Smearing bounds for an electron gas

Point charges Z fill space on a rigid background of charge density −3/(4πr_s³), with Coulomb forces, in Hartree units. We bound the ground-state energy per particle, ε, at r_s = 0.8, 6, 30 and 150.

Species | Fixed share | Z | Principal masses | Statistics
A | 1 | 1 | 1, 1, 10 | Fermi, twelve flavours

Bounds are rounded outwards (lower ones down, upper ones up) unless marked "about". Gaps come from the printed numbers.

Following Lieb and Narnhofer, smear each charge over a radius R, with a share Q(y) of it within yR. By Newton's theorem that lowers the repulsion, and with the self-energies Z²α/R added the electrostatic energy is positive. Here α = (1 + ∫₀¹Q²/y² dy)/2. The background costs ZβR²/(2r_s³) more, with β = ∫₀¹y² dQ. The best R = r_s∛(Zα/β) bounds the potential energy by −cZ^(5/3)/r_s, where c = (3/2)∛(α²β).

(a) The density ∝ (1 − y)/y has Q = 3y² − 2y³, so Q²/y² = 9y² − 12y³ + 4y⁴. Then 2α = 1 + 3 − 3 + 4/5 = 9/5, and β = 3/2 − 6/5 = 3/10. So ∛(α/β) = 1.442 and c ≤ 0.9361.

(b) The density ∝ y³(1 + 3y²)(1 − y⁴) has Q = (20/23)y⁶ + (45/23)y⁸ − (12/23)y¹⁰ − (30/23)y¹², so Q²/y² = (400/529)y¹⁰ + (1800/529)y¹² + (1545/529)y¹⁴ − (2280/529)y¹⁶ − (2556/529)y¹⁸ + (720/529)y²⁰ + (900/529)y²². Then 2α = 1 + 400/5819 + 1800/6877 + 103/529 − 2280/8993 − 2556/10051 + 240/3703 + 900/12167 = 4548100352/3933870941, and β = 15/23 + 36/23 − 10/23 − 180/161 = 107/161. So ∛(α/β) = 0.9546 and c ≤ 0.9084.

(c) The density ∝ y²(1 + 5y²)(1 − y²) has Q = (63/68)y⁵ + (45/17)y⁷ − (175/68)y⁹, so Q²/y² = (3969/4624)y⁸ + (2835/578)y¹⁰ + (5175/2312)y¹² − (7875/578)y¹⁴ + (30625/4624)y¹⁶. Then 2α = 1 + 441/4624 + 2835/6358 + 5175/30056 − 525/578 + 30625/78608 = 839370/702559, and β = 45/68 + 35/17 − 1575/748 = 115/187. So ∛(α/β) = 0.9904 and c ≤ 0.9048.

The uniform ball has α = β = 3/5 and c = 9/10, the best of these. Ideal Fermi seas, with the masses' geometric mean, bound the kinetic energy by about 0.15533/r_s². From above, fermions take the best of a Fermi sea, a polarized one and a polarized determinant of Gaussians on a bcc lattice.

r_s | 0.8 | 6 | 30 | 150
ε ≥, (a) | −0.928 | −0.1518 | −0.03104 | −0.006234
ε ≥, (b) | −0.893 | −0.1471 | −0.03011 | −0.006050
ε ≥, (c) | −0.889 | −0.1465 | −0.02999 | −0.006026
ε ≥, uniform balls | −0.883 | −0.1457 | −0.02983 | −0.005994
ε ≤ | −0.040 (sea) | −0.0643 (crystal) | −0.02222 (crystal) | −0.005288 (crystal)
best gap/(0.9/r_s) | 75% | 54% | 25% | 12%